Which orbitals give the best lower bound from a few operators: 5 electrons in 5 orbitals of SiCl at 3.95 Å

SiCl, with its nuclei 3.95 Å apart along z. We keep 5 electrons in 5 atom-centred combinations of ROHF/cc-pVDZ orbitals of the doublet, and freeze the other 26. They are 1 = p(Si→Cl), 2 = p(Cl→Si), 3 = py(Cl), 4 = px(Si), 5 = py(Si).

Let a_p and b_p remove an up and a down electron from orbital p, and E_pq = a_p†a_q + b_p†b_q. Then H = Σ h_pq E_pq + ½ Σ (pq|rs) (E_pq E_rs − δ_qr E_ps) is defined by these rounded integrals, with h_pq = h_qp and (pq|rs) = (qp|rs) = (rs|pq). Any others are set to zero. That can drop small repulsion integrals, apart from their mean field, which we add to h. With that and the rounding, this H is only a model of the active space. Energies are in millihartree.
h11 = −1035, h22 = −1774, h33 = −1755, h44 = −986, h55 = −986, h12 = −15, h35 = −5
(11|11) = 371, (11|22) = 158, (11|33) = 143, (11|44) = 334, (11|55) = 330, (22|22) = 508, (22|33) = 452, (22|44) = 138, (22|55) = 139, (33|33) = 513, (33|44) = 128, (33|55) = 129, (44|44) = 383, (44|55) = 336, (55|55) = 374
(12|12) = 2, (14|14) = 21, (15|15) = 21, (23|23) = 29, (45|45) = 21
(11|12) = −4, (33|12) = −2, (44|12) = −5, (55|12) = −5

E₀ is the lowest energy of this finite-basis H for 5 electrons with total spin 1/2. ⟨H⟩ is linear in the moments γ_pq = ⟨E_pq⟩ and Γ(pq|rs) = ⟨E_pq E_rs⟩ − δ_qr γ_ps, the spin-free one- and two-electron reduced density matrices (RDMs). As H is real, we can take the state to be real, with γ_pq = γ_qp and Γ(pq|rs) = Γ(rs|pq) = Γ(qp|sr). Minimizing ⟨H⟩ over all values of the moments that meet a chosen set of necessary conditions is a semidefinite program, and gives a lower bound (the variational 2-RDM method, or bootstrap).

Our operators are the excitations E_pq, the triplet excitations M_pq = √6 b_p†a_q, the singlet pairs S_pq = b_q a_p + b_p a_q, the triplet pairs T_pq = √6 a_q a_p, the hole pairs S† and T†, and c_p = √2 a_p and c†. The square roots only clear fractions. Averaging a state over all directions of its spin leaves γ and Γ unchanged, so we always do so, for trial states too. Then γ and Γ determine the averages of our operators' products. Normal ordering gives
⟨E_pq†E_rs⟩ = δ_pr γ_qs + Γ(qp|rs)
⟨M_pq†M_rs⟩ = 3δ_pr γ_qs − Γ(qp|rs) − 2Γ(qs|rp)
⟨S_pq†S_rs⟩ = Γ(pr|qs) + Γ(ps|qr)
For holes, add 2δ_pq w_rs + 2δ_rs w_pq − δ_ps w_rq − δ_rq w_ps to each Γ(pq|rs), where w = δ − γ.

The N-representability conditions that we impose are:
- Sum rules, two for the number of electrons and one for the total spin: Σ γ_pp = 5, Σ_r Γ(pq|rr) = 4γ_pq and Σ Γ(pq|qp) = −4.
- Box bounds: 0 ≤ γ_pp ≤ 2, 0 ≤ Γ(pp|qq) ≤ 4, and any other γ is within ±1 and Γ within ±2.
- ⟨A†A⟩ ≥ 0 for each single operator A above.
- The square O†O has ⟨O†O⟩ ≥ 0 for every real combination O of the operators in a chosen basis, so that their moment matrix ⟨A†B⟩ is positive semidefinite. It has a block for each type of operator, and the constant 1 counts as type E. Complete blocks give the P (S, T), Q (S†, T†) and G (E, M) conditions.

This H is small enough to diagonalize, so we do that first. To make a trial state, we take the main kets of the exact lowest state, and optimize and round their amplitudes. This trial state, which we don't normalize, gives an upper bound. In its kets, pq creates the singlet pair a_p†b_q† + a_q†b_p†, pp creates a_p†b_p†, and a lone p creates a_p†.
ψ = 50|12 33 4⟩ + 44|22 33 4⟩ + 17|14 33 2⟩ + 7|22 35 4⟩ + 4|11 33 4⟩
Its energy is U ≈ −4787.858. The orbitals hold 0.66, 1.34, 1.98, 1.00 and 0.02 electrons. By the gap we mean U minus the lower bound, and by a gain or loss a rise or fall of the lower bound. We also solve with complete blocks beforehand, and use that bound and E₀ to judge our progress and decide when to stop.

We start with an empty basis. The bound is then −5099.

A complete block is the same condition in any orbitals, but a few operators are not, and nor are the box bounds. We add up to 21 operators in these orbitals, and then start again in localized orbitals that span the same space. To set that budget, we made a first run in each set of orbitals, not shown here. Each could go past 9 operators while its gap was still large, but had to stop once it had 21 or more. They added 22 and 21 respectively, and both were cut off with their gaps still large. We took the smallest number, but at least 9. At each step we look for single operators or small groups that would rule out the current minimizer, and shortlist them, mainly by cheap estimates that use ψ. We try each candidate by solving again, and keep the one that raises the bound most per operator. Those that we show or work through are picked afterwards: the winner, and a sample that favours large gains and violations. Choices are made before rounding, and ties or very near ties are broken arbitrarily. Gains, losses and computed bounds follow from the rounded gaps, so a very small gain or loss shows as zero. Moments, matrix entries, weights and other diagnostics are each rounded from unrounded values, so they can disagree in the last digits, or show as zero when small. Numbers are computed in floating point unless they are called proved. Proved bounds are rounded outwards, and the windows between them come from the printed numbers. By the minimizer we mean the optimal moments, taken near their analytic centre if they aren't unique.

The dual solution is a certificate: it writes ⟨H⟩ as the bound plus nonnegative terms, such as weighted squares. A term's slack is its value in ψ, so the slacks add up to the gap and show where the bound, or ψ, falls short. In a tight certificate, an operator's square can therefore have a large weight only if the operator nearly annihilates ψ. A certificate's split into squares isn't unique, so squares that we quote in different places can come from different splits.

Step 1. The gap is 311. We try 22 candidates, and show 9.
(a) The minimizer has Γ(14|14) = −2 (0.00 in ψ; coefficient 21 in ⟨H⟩, counting every term with this moment), Γ(15|15) = −2 (0.00 in ψ; coefficient 21 in ⟨H⟩), Γ(45|45) = −2 (0.00 in ψ; coefficient 21 in ⟨H⟩), Γ(11|11) = 0, Γ(44|44) = 0 and Γ(55|55) = 0. For O = S11 + S44 + S55,
⟨O†O⟩ = 2Γ(11|11) + 2Γ(44|44) + 2Γ(55|55) + 4Γ(14|14) + 4Γ(15|15) + 4Γ(45|45) = 0.00 + 0.00 + 0.00 − 8.00 − 8.00 − 8.00 = −24.00, against less than 0.1 in ψ.
Adding S11, S44 and S55 would constrain Γ(14|14), Γ(15|15) and Γ(45|45), whose box-bound terms have slack 42 + 42 + 42 = 126. They gain 126.
(b) The minimizer has Γ(12|22) = −2 (0.62 in ψ; coefficient 0 in ⟨H⟩), γ11 = 1, γ12 = 1, γ22 = 1, Γ(11|22) = 0.33, Γ(12|21) = 0.33 and Γ(22|22) = 0. For O = M21 − 0.9 M22,
⟨O†O⟩ = [3γ11 − 2Γ(11|22) − Γ(12|21)] + 0.81[3γ22 − 3Γ(22|22)] − 1.8[3γ12 − 3Γ(12|22)] = 2.01 + 2.43 − 16.20 = −11.76, against 1.4 in ψ.
Adding M21 and M22 would constrain γ12 and Γ(12|22), whose box-bound terms have slack 15 + 10 = 25. They gain 10. The new minimizer satisfies this square mainly by moving Γ(12|22) from −2 to 0.18.
(c) The minimizer has γ55 = 1 (0.02 in ψ) and γ44 = 1. For O = S44† + S55†,
⟨O†O⟩ = [4 − 4γ44 + 2Γ(44|44)] + [4 − 4γ55 + 2Γ(55|55)] + 4Γ(45|45) = 0.00 + 0.00 − 8.00 = −8.00, against 3.9 in ψ.
Adding S44† and S55† would constrain Γ(45|45), whose box-bound term has slack 42. They gain 42.
Gains from other candidates: E14 and E41 → 37; M15 and M51 → 28; M23 and M32 → 29; S11†, S44† and S55† → 126; S12† and S22† → 16; S22† and S33† → 58.
We keep S11, S44 and S55.

Step 2. The gap is 184.8. We try 22 candidates, and show 11.
Terms with most slack, taking at most one from each block: 29(2 + Γ(23|23)) has 58; 46(1 − γ12) has 15; 6.0(2 − Γ(12|55)) has 12.
(a) The minimizer has Γ(23|23) = −2 (0.00 in ψ; coefficient 29 in ⟨H⟩), Γ(33|33) = 0 (1.97 in ψ), γ22 = 1, γ33 = 1 and Γ(22|22) = 0. For O = S22† + S33†,
⟨O†O⟩ = [4 − 4γ22 + 2Γ(22|22)] + [4 − 4γ33 + 2Γ(33|33)] + 4Γ(23|23) = 0.00 + 0.00 − 8.00 = −8.00, against 0.01 in ψ.
Adding S22† and S33† would constrain Γ(23|23), whose box-bound term has slack 58. They gain 58.0.
(b) The minimizer has Γ(11|12) = 2 (0.06 in ψ; coefficient −8 in ⟨H⟩), Γ(11|11) = 0, Γ(11|22) = 0.33 and Γ(12|21) = 0.33. For O = S11 − 0.9 S12,
⟨O†O⟩ = 2Γ(11|11) + 0.81[Γ(11|22) + Γ(12|21)] − 3.6Γ(11|12) = 0.00 + 0.53 − 7.20 = −6.67, against 0.75 in ψ.
Adding S12 would constrain Γ(11|12), whose box-bound term has slack 8. It gains 7.9.
(c) The minimizer has Γ(23|32) = 0. For O = E23 + E32,
⟨O†O⟩ = [γ33 + Γ(23|32)] + [γ22 + Γ(23|32)] + 2Γ(23|23) = 1.00 + 1.00 − 4.00 = −2.00, against 0.68 in ψ.
Adding E23 and E32 would constrain Γ(23|23), whose box-bound term has slack 58. They gain 29.0.
Gains from other candidates: E12, E21 and E44 → 11.1; E22 and E55 → 0.7; M15 and M25 → 4.1; M23 and M32 → 29.0; S22 → 4.0; S11†, S22† and S33† → 62.0; S12† and S22† → 16.0; S12†, S22† and S33† → 74.0.
We keep S22† and S33†. The new certificate has S22† in the square of S22† + 0.11 S33†, with weight 65, and its cross terms with S22† supply all of the coefficient 29 of Γ(23|23) in ⟨H⟩.

Step 3. The gap is 126.8. We try 22 candidates, and show 10.
(a) The minimizer has Γ(12|12) = −2 (0.06 in ψ; coefficient 2 in ⟨H⟩), γ11 = 1, γ22 = 1, Γ(11|22) = 0.33 and Γ(12|21) = 0.33. For O = M12 − M21,
⟨O†O⟩ = [3γ22 − 2Γ(11|22) − Γ(12|21)] + [3γ11 − 2Γ(11|22) − Γ(12|21)] + 6Γ(12|12) = 2.01 + 2.01 − 12.00 = −7.98, against 2.7 in ψ.
Adding M12 and M21 would constrain Γ(12|12), whose box-bound term has slack 4. They gain 2.7.
(b) The minimizer has Γ(12|22) = −2 (0.62 in ψ; coefficient 0 in ⟨H⟩), γ12 = 1 and Γ(22|22) = 0. For O = S22† + 0.9 S12†,
⟨O†O⟩ = [4 − 4γ22 + 2Γ(22|22)] + 0.81[2 − γ11 − γ22 + Γ(11|22) + Γ(12|21)] + 1.8[2Γ(12|22) − 2γ12] = 0.00 + 0.53 − 10.80 = −10.27, against 0.8 in ψ.
Adding S12† would constrain γ12 and Γ(12|22), whose box-bound terms have slack 15 + 10 = 25. It gains 16.0.
(c) The minimizer has Γ(11|11) = 0. For O = S11† + S22†,
⟨O†O⟩ = [4 − 4γ11 + 2Γ(11|11)] + [4 − 4γ22 + 2Γ(22|22)] + 4Γ(12|12) = 0.00 + 0.00 − 8.00 = −8.00, against 1.6 in ψ.
Adding S11† would constrain Γ(12|12), whose box-bound term has slack 4. It gains 4.0.
Gains from other candidates: E11 and E12 → 7.4; E11, E12 and E21 → 10.7; E22 and E55 → 0.7; M11, M21 and M22 → 14.7; M21 and M22 → 9.5; S12 → 7.9; S22 → 4.0.
We keep S12†, which puts a singlet pair into p(Si→Cl) and p(Cl→Si).

Step 4. The gap is 110.8. We try 22 candidates, and show 11.
Terms with most slack: 54(1 − γ12) has 18; 4.0(2 + Γ(12|33)) has 13; 10(1 − γ35) has 9.
(a) The minimizer has Γ(12|33) = −2 (1.34 in ψ; coefficient −4 in ⟨H⟩). For A = M31 and B = M32,
⟨A†A⟩ = 3γ11 − 2Γ(11|33) − Γ(13|31) = 0
⟨A†B⟩ = 3γ12 − 2Γ(12|33) − Γ(13|32) = 7, ⟨B†B⟩ = 3γ22 − 2Γ(22|33) − Γ(23|32) = 3
So O = A − 0.8B has ⟨O†O⟩ = −9.3, against 0.03 in ψ.
Adding M31 and M32 would constrain γ12 and Γ(12|33), whose box-bound terms have slack 18 + 13 = 31. They gain 8.7.
(b) The minimizer has Γ(22|22) = 0.00 (0.69 in ψ), Γ(12|22) = 0.99 (0.62 in ψ; coefficient 0 in ⟨H⟩), γ12 = 1 (0.67 in ψ; coefficient −30 in ⟨H⟩), γ11 = 1, γ22 = 1 and Γ(12|21) = 0.33. For O = E22 − 0.9 E21,
⟨O†O⟩ = [γ22 + Γ(22|22)] + 0.81[γ11 + Γ(12|21)] − 1.8[γ12 + Γ(12|22)] = 1.00 + 1.08 − 3.58 = −1.50, against 0.65 in ψ.
Adding E21 and E22 would constrain γ12, whose box-bound term has slack 18. They gain 19.2.
(c) The minimizer has Γ(22|55) = 1.83 (0.03 in ψ), γ55 = 1 and Γ(55|55) = 0. For O = E22 − E55,
⟨O†O⟩ = [γ22 + Γ(22|22)] + [γ55 + Γ(55|55)] − 2Γ(22|55) = 1.00 + 1.00 − 3.66 = −1.66, against 2.0 in ψ.
Adding E22 and E55 gains 0.7. The new minimizer satisfies this square mainly by moving Γ(22|55) from 1.83 to 1.
Gains from other candidates: E12, E21 and E44 → 7.1; E21 and E33 → 3.4; M11, M12 and M21 → 4.8; M12, M21 and M22 → 12.7; M14 and M24 → 1.8; M15 and M25 → 1.8; S22 → 4.0; S11† → 4.0.
We keep E21 and E22.

In tables, O combines the new operators, and perhaps some already in the basis, so that its square has a negative average at the minimizer.

Steps 5 to 10, showing only what we keep:
step | gap | add | O | ⟨O†O⟩ | in ψ | gain
5 | 91.6 | E12, E33, E44, E55 | E12 + E33 − 0.8 E44 − 0.8 E55 | −11 | 4.9 | 50.2
6 | 41.4 | 1 | E33 − 0.8 E44 + 0.7 E22 − 1.3 | −0.61 | 0.79 | 22.3
7 | 19.07 | E35 | E35 − 0.5 E33 | −0.70 | 0.81 | 2.56
8 | 16.51 | E53 | E55 − 0.5 E53 | −0.26 | 0.41 | 4.09
9 | 12.42 | S11† | S22† + 0.6 S11† + 0.6 S12† | −0.68 | 0.044 | 1.63
10 | 10.79 | S55† | S33† + 0.2 S55† | −0.19 | 0.16 | 0.56

With 17 operators added, the bound is −4798.09 and the gap is 10.23. We stop here, after trying one more step and undoing it, because its best candidate, M21, M31, M32 and M33, found by adding many operators at once and pruning them, would gain 0.57, which is only 0.14 per operator.

The sum-of-squares certificate for the conditions that we chose, rounded to rational numbers and verified in exact arithmetic, proves E₀ ≥ −4798.09. These are some of its main squares:
weight | operator | slack
86 | S22† + 0.08 S12† + … | 0.2
80 | E22 + 0.6 E33 − 0.29 E21 − 2.29 + … | 3.5
10 | E33 + 0.57 E21 − 0.28 E35 − 2.02 + … | 3.4
To see why S22† and S12† go together, note that S22†|11 33 4⟩ = −S12†|12 33 4⟩. These kets have amplitudes 4 and 50 in ψ, so they cancel in S22† + 0.08 S12†. Its square averages to 0.00031 in ψ, against 0.011 for S22† alone.

With the trial state, we have proved −4798.09 ≤ E₀ ≤ −4787.85, a window of 10.24. Our earlier diagonalization gave E₀ ≈ −4788.30, so the lower bound is off by 9.79 and the upper by 0.45.

Now take localized orbitals. In terms of the first set of orbitals χ, they are:
1 = σ(Si–Cl) ≈ 0.36χ1 + 0.93χ2
2 = py(Cl) ≈ χ3
3 = px(Si) ≈ χ4
4 = py(Si) ≈ χ5
5 = σ*(Si–Cl) ≈ 0.93χ1 − 0.36χ2
The integrals are rounded afresh, so E₀ may change a little:
h11 = −1688, h22 = −1754, h33 = −986, h44 = −989, h55 = −1120, h15 = 237, h24 = 33
(11|11) = 425, (11|22) = 410, (11|33) = 160, (11|44) = 161, (11|55) = 219, (22|22) = 511, (22|33) = 129, (22|44) = 130, (22|55) = 185, (33|33) = 383, (33|44) = 336, (33|55) = 312, (44|44) = 374, (44|55) = 309, (55|55) = 331
(12|12) = 25, (13|13) = 2, (14|14) = 2, (15|15) = 63, (25|25) = 4, (34|34) = 21, (35|35) = 19, (45|45) = 19
(11|15) = −94, (11|24) = −12, (22|15) = −105, (22|24) = −18, (33|15) = 62, (33|24) = 8, (44|15) = 60, (44|24) = 9, (55|15) = 44, (55|24) = 5
(12|25) = −10, (12|45) = 2, (13|35) = 6, (14|45) = 6, (15|24) = 7

As before, we first diagonalize H, solve with complete blocks, and make a trial state:
ψ = 200|11 22 3⟩ + 70|15 22 3⟩ − 54|22 55 3⟩ + 43|22 35 1⟩ + 35|11 24 3⟩ − 15|15 24 3⟩ + 12|11 34 2⟩ + 5|24 55 3⟩ − 3|15 34 2⟩
Its energy is U ≈ −4788.133, and its correlation energy, counted from its first ket, is 20. The orbitals hold 1.73, 1.95, 1.00, 0.05 and 0.27 electrons.

With the same starting basis, the bound is −7264.

Step 1. The gap is 2476. We try 22 candidates, and show 8.
Terms with most slack: 242(2 + Γ(15|33)) has 541; 238(2 + Γ(15|44)) has 468; 206(2 + Γ(15|55)) has 392.
The off-diagonal moments that lower the minimizer's energy most, relative to ψ, are γ15 = −0.5 (0.23 in ψ; coefficient 474 in ⟨H⟩), Γ(15|22) = 2 (0.50 in ψ; coefficient −210 in ⟨H⟩), Γ(11|15) = 2 (0.33 in ψ; coefficient −188 in ⟨H⟩) and Γ(15|33) = −2 (0.23 in ψ; coefficient 124 in ⟨H⟩).
add | O | ⟨O†O⟩ | in ψ | gain
E15, E44 | E15 + E44 | −4.0 | 0.30 | 173
E44, E51 | E44 + 0.6 E51 | −1.7 | 0.65 | 52
M11, M15, M22 | M15 + 0.8 M11 + 0.6 M22 | −19 | 0.3 | 257
M11, M15, M55 | M15 + 0.8 M11 − 0.6 M55 | −19 | 0.3 | 478
M12, M14, M54 | M12 + M14 − M54 | −35 | 1.1 | 145
M15, M55 | M15 − M55 | −12 | 0.3 | 268
M21, M25, M45 | M21 + 0.9 M25 − 0.8 M45 | −29 | 0.8 | 199
S15, S55 | S15 + S55 | −8.0 | 0.01 | 186
We keep M11, M15 and M55.

Step 2. The gap is 1998. We try 22 candidates, and show 8.
(a) The minimizer has γ15 = −0.85 (0.23 in ψ; coefficient 474 in ⟨H⟩), Γ(15|22) = 2 (0.50 in ψ; coefficient −210 in ⟨H⟩), Γ(12|25) = 2 (−0.25 in ψ; coefficient −20 in ⟨H⟩), γ11 = 1, γ55 = 1, Γ(11|22) = 2, Γ(12|21) = −1, Γ(22|55) = 2 and Γ(25|52) = −1. For O = M21 + M25,
⟨O†O⟩ = [3γ11 − 2Γ(11|22) − Γ(12|21)] + [3γ55 − 2Γ(22|55) − Γ(25|52)] + 2[3γ15 − Γ(12|25) − 2Γ(15|22)] = 0.00 + 0.00 − 17.10 = −17.10, against less than 0.1 in ψ.
Adding M21 and M25 would constrain Γ(15|22) and Γ(12|25), whose box-bound terms have slack 172 + 45 = 217. They gain 238, though neither helps alone.
(b) The minimizer has Γ(15|15) = −2 (−0.40 in ψ; coefficient 63 in ⟨H⟩), Γ(11|55) = 1 (0.16 in ψ) and Γ(15|51) = −1. For O = M15 − M51,
⟨O†O⟩ = [3γ55 − 2Γ(11|55) − Γ(15|51)] + [3γ11 − 2Γ(11|55) − Γ(15|51)] + 6Γ(15|15) = 2.00 + 2.00 − 12.00 = −8.00, against 2.9 in ψ.
Adding M51 would constrain Γ(15|15), whose box-bound term has slack 101. It gains 134.
(c) The minimizer has Γ(13|35) = −2 (−0.42 in ψ; coefficient 12 in ⟨H⟩), Γ(15|33) = −2 (0.23 in ψ; coefficient 124 in ⟨H⟩), γ33 = 0 (1.00 in ψ) and Γ(33|33) = 0. For O = M33 − 0.8 M15,
⟨O†O⟩ = [3γ33 − 3Γ(33|33)] + 0.64[3γ55 − 2Γ(11|55) − Γ(15|51)] + 1.6[2Γ(13|35) + Γ(15|33)] = 0.00 + 1.28 − 9.60 = −8.32, against 2.3 in ψ.
Adding M33 would constrain Γ(15|33) and Γ(13|35), whose box-bound terms have slack 489 + 19 = 508. It gains 29.
Gains from other candidates: E15, E33 and E51 → 390; E15 and E44 → 167; M14, M21 and M25 → 241; M22 → 42; S12 and S25 → 60.
We keep M51, which moves an electron from σ(Si–Cl) to σ*(Si–Cl) and flips its spin. Note that M15|22 55 3⟩ = −M51|11 22 3⟩. These kets have amplitudes −54 and 200 in ψ, so they cancel in M15 − 0.27 M51. Its square averages to 0.15 in ψ, against 0.44 for M15 alone. The new certificate has M51 in the square of M15 − 0.77 M55 + 0.61 M11 − 0.24 M51, with weight 44, and its cross terms with M51 supply all of the coefficient 63 of Γ(15|15) in ⟨H⟩.

Step 3. The gap is 1864. We try 22 candidates, and show 7.
add | O | ⟨O†O⟩ | in ψ | gain
E22, E42, E44, E51 | E51 − 0.9 E22 + 0.9 E42 + 0.9 E44 | −15 | 5.8 | 518
M21, M25 | M25 + 0.8 M21 | −11 | <0.1 | 241
M21, M25, M45 | M25 + 0.9 M21 − 0.8 M45 | −26 | 0.7 | 290
M22 | M22 + 0.7 M15 + 0.7 M51 | −10 | 3.9 | 51
M33 | M33 − 0.7 M15 − 0.7 M51 | −10 | 5.0 | 29
S12, S25 | S12 − 0.9 S25 | −6.4 | 1.5 | 73
S12†, S25† | S12† − 0.9 S25† | −7.7 | 0.01 | 132
We keep E22, E42, E44 and E51. The new certificate has E22 in the square of E44 + E51 − 0.67 E22 + 0.13 E42, with weight 100, and its cross terms with E22 supply −133 of the coefficient −210 of Γ(15|22) in ⟨H⟩.

Step 4. The gap is 1346. We try 22 candidates, and show 10.
(a) The minimizer has Γ(15|33) = −2 (0.23 in ψ; coefficient 124 in ⟨H⟩), Γ(15|22) = 1.91 (0.50 in ψ; coefficient −210 in ⟨H⟩), γ11 = 1, γ22 = 1.75, γ33 = 1, Γ(15|51) = 0.51, Γ(22|22) = 1.49, Γ(22|33) = 2 and Γ(33|33) = 0. For O = E33 + 0.9 E51 − 0.7 E22,
⟨O†O⟩ = [γ33 + Γ(33|33)] + 0.81[γ11 + Γ(15|51)] + 0.49[γ22 + Γ(22|22)] + 1.8Γ(15|33) − 1.4Γ(22|33) − 1.26Γ(15|22) = 1.00 + 1.22 + 1.59 − 3.60 − 2.80 − 2.41 = −5.00, against 1.4 in ψ.
Adding E33 would constrain Γ(15|33), Γ(24|33) and Γ(33|44), whose box-bound terms have slack 449 + 55 + 3 = 507. It gains 553.
(b) The minimizer has Γ(12|25) = 2 (−0.25 in ψ; coefficient −20 in ⟨H⟩), γ55 = 1 and Γ(11|55) = 0.51. For O = M22 + 0.9 M15,
⟨O†O⟩ = [3γ22 − 3Γ(22|22)] + 0.81[3γ55 − 2Γ(11|55) − Γ(15|51)] − 1.8[2Γ(12|25) + Γ(15|22)] = 0.78 + 1.19 − 10.64 = −8.67, against 0.51 in ψ.
Adding M22 would constrain Γ(12|25), whose box-bound term has slack 45. It gains 58.
Gains from other candidates: E15 and E33 → 673; E24 and E33 → 597; E55 → 63; M22, M33 and M44 → 116; M33 → 30; S12 and S25 → 59; S11† and S22† → 50; S12† and S25† → 79.
We keep E33, which counts the electrons in px(Si). Note that E33|11 22 3⟩ = 0.5 E22|11 22 3⟩. So this ket of ψ is annihilated by E33 − 0.5 E22. Its square averages to 0.013 in ψ, against 1.0 for E33 alone. The new certificate has E33 in the square of E51 + 0.92 E33 + 0.78 E44 − 0.58 E22 + …, with weight 110.

Steps 5 to 11, showing only what we keep:
step | gap | add | O | ⟨O†O⟩ | in ψ | gain
5 | 793 | E15 | E15 + 0.8 E42 − 0.5 E22 | −3.0 | 1.6 | 120
6 | 673 | E55 | E22 − E55 − 0.8 E42 | −6.0 | 4.1 | 161
7 | 512 | 1 | E33 + 0.8 E44 − 1.3 | −0.46 | 0.10 | 52
8 | 460 | E24 | E24 − 0.6 E22 | −2.1 | 1.1 | 45
9 | 415 | S15, S33, S44, S55 | S33 + S44 + 0.8 S15 + 0.8 S55 | −34 | <0.1 | 167
10 | 248.4 | M12, M21, M25 | M12 + 0.7 M25 − 0.6 M21 | −12 | 0.9 | 104.0
11 | 144.4 | M33 | M15 − 0.8 M33 | −5.5 | 1.4 | 23.1

With 21 operators added, the bound is −4909.4 and the gap is 121.3.

The sum-of-squares certificate for the conditions that we chose, rounded to rational numbers and verified in exact arithmetic, proves E₀ ≥ −4909.5. These are some of its main squares:
weight | operator | slack
206 | E33 + 0.98 E44 + 0.75 E55 − 1.37 + … | 39
18 | M25 + 0.54 M21 + 0.18 M12 | 1
18 | M15 − 0.32 M55 + 0.21 M11 − 0.15 M33 + … | 1
Note that E33|11 22 3⟩ = |11 22 3⟩. So this ket of ψ is annihilated by E33 − 1. Its square averages to 0 in ψ, against 1.0 for E33 alone.

With the trial state, we have proved −4909.5 ≤ E₀ ≤ −4788.1, a window of 121.4, or 6.1 times ψ's correlation energy. Our earlier diagonalization gave E₀ ≈ −4788.4, so the lower bound is off by 121.1 and the upper by 0.3.

Each set of orbitals has its own trial state, and complete blocks would leave them gaps of 1.868 and 1.995. So to compare them, we give how far each gap is above that:
operators added, at most | atom-centred orbitals | localized orbitals
0 | 309 | 2474
4 | 182.9 | 1862
8 | 89.7 | 1344
13 | 17.20 | 413
17 | 8.36 | 246.4
21 | 8.36 | 119.3
The search in atom-centred orbitals stopped at 17 operators, so its column can't improve beyond that.